Weighted clusters for the spin-1/2 J–Q model on the body-centred cubic lattice, Q = 2

Spins 1/2 sit on the infinite body-centred cubic lattice. Its 3D cell has one site (A), and A(1,0,0) is A shifted by (1,0,0) cells. Each cell's four bonds are equivalent, with J = 1: A–A(1,0,0), A–A(0,1,0), A–A(0,0,1), A–A(1,1,1).
H = Σ J Sᵢ·Sⱼ − Q Σ R counts each bond once, with Q = 2 and ħ = 1. Each cell has a term R on the rings A–A(0,0,1)–A(0,1,1)–A(0,1,0), A–A(0,0,1)–A(1,0,1)–A(1,0,0), A–A(0,0,1)–A(1,1,2)–A(1,1,1), A–A(0,1,0)–A(1,1,0)–A(1,0,0), A–A(0,1,0)–A(1,2,1)–A(1,1,1) and A–A(1,0,0)–A(2,1,1)–A(1,1,1). On a ring 1–2–3–4, R = Π₁₂Π₃₄ + Π₁₄Π₂₃, with the singlet projector Πᵢⱼ = 1/4 − Sᵢ·Sⱼ. Bound the ground-state energy per site, e.

Bounds are rounded outwards (lower ones down, upper ones up). Unless stated otherwise, gaps and percentages come from the printed numbers.

Let c be the mean of ⟨S·S⟩ over the bonds and r that of ⟨R⟩ over the rings. Then e = 4c − 12r. One bond has S·S = −3/4, 1/4 at total spin 0, 1, with levels −0.75, 0.25. R lies between 0 and 3/2. Term by term, e ≥ −4 × 0.75 − 6 × 3 = −21.0000.

Any state bounds e from above. These repeat a unit along the given cell vectors, perhaps with commuting or disjoint gates on top, so that interval arithmetic can evaluate them on the infinite lattice.
optimized unit | repeated by | e ≤
two unentangled spins | (1,1,0) (1,0,1) (0,1,1) | −7 + 10⁻⁶
one 16-site cluster | (2,2,0) (2,0,2) (0,2,2) | −7.5578
one 16-site cluster joined by four 4-site gates | (2,2,0) (2,0,2) (0,2,2) | −7.8315

For Anderson's cluster bound, spread one cell's total couplings, 4 for c and −12 for r, over the matching terms in a cluster, to make an operator W. Averaged over its symmetry copies, ⟨W⟩ = e in the ground state, so e ≥ λ for its lowest eigenvalue λ. The weights can be tuned, and other terms added with weights that cancel over equivalent places, since neither changes that average. These are six of 39 clusters tried with tuned weights, each the best trade-off of bound and simplicity in its size range, except V, picked as a weaker contrast:
I, a square with two of its 22 neighbours: A, A(1,0,0), A(1,1,0), A(0,1,0), A(0,0,−1), A(1,1,1)
II, a square with four of its 22 neighbours: A, A(1,0,0), A(1,1,0), A(0,1,0), A(0,0,−1), A(1,1,1), A(−1,0,0), A(1,2,0)
III, A with seven of its eight neighbours and three further sites: A, A(−1,0,0), A(0,−1,0), A(0,0,−1), A(1,1,1), A(0,1,0), A(0,0,1), A(−1,−1,−1), A(−1,−1,0), A(−1,0,−1), A(0,1,1)
IV, A with its eight neighbours and three further sites: A, A(−1,0,0), A(1,0,0), A(0,−1,0), A(0,0,−1), A(1,1,1), A(0,1,0), A(0,0,1), A(−1,−1,−1), A(−1,−1,0), A(−1,0,−1), A(0,1,1)
V, a bond with eight of its 14 neighbours and two further sites: A, A(1,0,0), A(−1,0,0), A(2,0,0), A(−2,0,0), A(3,0,0), A(0,−1,0), A(0,0,−1), A(1,1,0), A(1,0,1), A(0,−1,−1), A(1,1,1)
VI, A with its eight neighbours and six further sites: A, A(1,0,0), A(−1,0,0), A(0,1,0), A(0,−1,0), A(0,0,1), A(0,0,−1), A(1,1,1), A(−1,−1,−1), A(1,1,0), A(−1,−1,0), A(1,0,1), A(−1,0,−1), A(0,1,1), A(0,−1,−1)

The table has certified lower bounds on e, with the number of free weights in brackets. The gap is from a row's best bound to the best trial state's energy, relative to 6.3315, that state's depth below the infinite-temperature energy −1.5.
cluster | sites | bonds | equal weights | tuned weights | added pair terms | added four-site terms | gap | seconds
I | 6 | 8 | −13.2740 | none free | −12.6554 (1) | none free | 76% | <0.1
II | 8 | 10 | −13.0794 | −11.9946 (4) | −11.7121 (9) | −11.1287 (26) | 52% | 0.3
III | 11 | 19 | −11.5104 | −9.8356 (7) | −9.7373 (13) | −9.5431 (121) | 27% | 24
IV | 12 | 20 | −11.4726 | −9.5157 (8) | −9.3768 (18) | not run | 24% | 0.9
V | 12 | 17 | −14.7220 | −11.4925 (4) | −11.1777 (8) | −10.9995 (26) | 50% | 2
VI | 15 | 32 | −10.9010 | −9.2277 (2) | −9.1614 (4) | not run | 21% | 6
On VI, tuned weights close 55% of the gap from −10.9010 and added pair terms 2.2%. The 11 sites of III beat the 12 of V by 1.4564.

Number the sites of VI from 1 to 15. Each row's terms share its weight evenly.
for | terms | equal weight | mean in a ground state of that W | tuned weight
c | 1–2, 1–3, 1–4, 1–5, 1–6, 1–7, 1–8, 1–9 | 1 | −0.266 | 18.3
c | 2–10, 2–12, 2–15, 3–11, 3–13, 3–14, 4–10, 4–13, 4–14, 5–11, 5–12, 5–15, 6–11, 6–12, 6–14, 7–10, 7–13, 7–15, 8–10, 8–12, 8–14, 9–11, 9–13, 9–15 | 3 | −0.344 | −14.3
r | 1–4–10–2, 1–6–12–2, 1–6–14–4, 3–1–8–14, 5–1–8–12, 7–1–8–10, 9–11–6–1, 9–13–4–1, 9–15–2–1, 11–3–1–5, 13–3–1–7, 15–5–1–7 | −6 | 0.722 | −11.5
r | 2–12–8–10, 4–14–8–10, 6–14–8–12, 9–11–3–13, 9–11–5–15, 9–13–7–15, 11–3–14–6, 11–5–12–6, 13–3–14–4, 13–7–10–4, 15–5–12–2, 15–7–10–2 | −6 | 0.878 | −0.5
Equal weights let r be 0.722 on 1–4–10–2 but 0.878 on the equivalent 2–12–8–10. Tuning gives these two terms the weights −0.96 and −0.042, and both means become 0.668 in a mixture of the tuned W's lowest states. For total Sᶻ = 1/2, 3/2, 5/2, 7/2, 9/2, W's lowest levels are −9.2281, −9.2274, −9.2274, −9.2274, −9.2106, and no other sector goes below the least of them. With these rounded weights, interval Cholesky factorization proves W ≥ −9.2282, so e ≥ −9.2282. The table's −9.2277 comes from a separate certificate, with the weights tuned to seven decimals.

That optimum still tells apart operators that the lattice makes equivalent. Added terms equalize the sets (a) and (b) in turn.
set | added terms | mean just before its turn | weight
(a) | S·S on 1–10, 1–11, 1–12, 1–13, 1–14, 1–15 | 0.221 | −6.4
(a) | S·S on 2–5, 2–7, 2–8, 3–4, 3–6, 3–9, 4–7, 4–8, 5–6, 5–9, 6–8, 7–9 | 0.242 | 6.4
(b) | S·S on 2–4, 2–6, 2–9, 3–5, 3–7, 3–8, 4–6, 4–9, 5–7, 5–8, 6–9, 7–8 | 0.242 | 4.4
(b) | S·S on 10–12, 10–13, 10–14, 10–15, 11–12, 11–13, 11–14, 11–15, 12–14, 12–15, 13–14, 13–15 | 0.239 | −4.4
The four earlier weights are now 22.4, −18.4, −10.3, −1.7. With this rounding, W ≥ −9.1615, so e ≥ −9.1615, a gain of 0.0667. With unrounded weights, the two steps bring 88% and 12% of the gain. The table's −9.1614 comes from a separate certificate, with the weights tuned to seven decimals.

The best lower bound is the table's entry for VI with added pair terms, whose certificate isn't printed. So −9.1614 ≤ e ≤ −7.8315, which is 0.8315 to 2.1614 below the unentangled state's −7. Diagonalizing 16 sites with periods (2,2,0) (2,0,2) (0,2,2) gives an uncertified −9.0698.
uncertified mean | optimum of cluster VI | best trial state | difference × coefficient in e
c | −0.3041 | −0.2738 | 0.1212
r | 0.6621 | 0.5614 | 1.2084
The last column adds up to 1.3296, which differs from cluster VI's gap of 1.3299 owing to rounding.

Retuning cluster IV, without added terms, at other values of Q gives these bounds, beside its uncertified means:
Q | e ≥ | c | r
0.5 | −3.2725 | −0.30 | 0.69
1 | −5.3451 | −0.30 | 0.69
1.5 | −7.4283 | −0.29 | 0.70
2.5 | −11.6053 | −0.29 | 0.70
3 | −13.6961 | −0.29 | 0.70
4 | −17.8797 | −0.29 | 0.70
Used as a trial state at another Q, the original ground state has energy e + (−6r)(Q − 2), which can't be below that row's bound. Since e ≤ −7.8315, Q = 4 gives r ≤ (−17.8797 + 7.8315)/(−12) ≤ 0.838 and Q = 0.5 gives r ≥ (−3.2725 + 7.8315)/9 ≥ 0.506.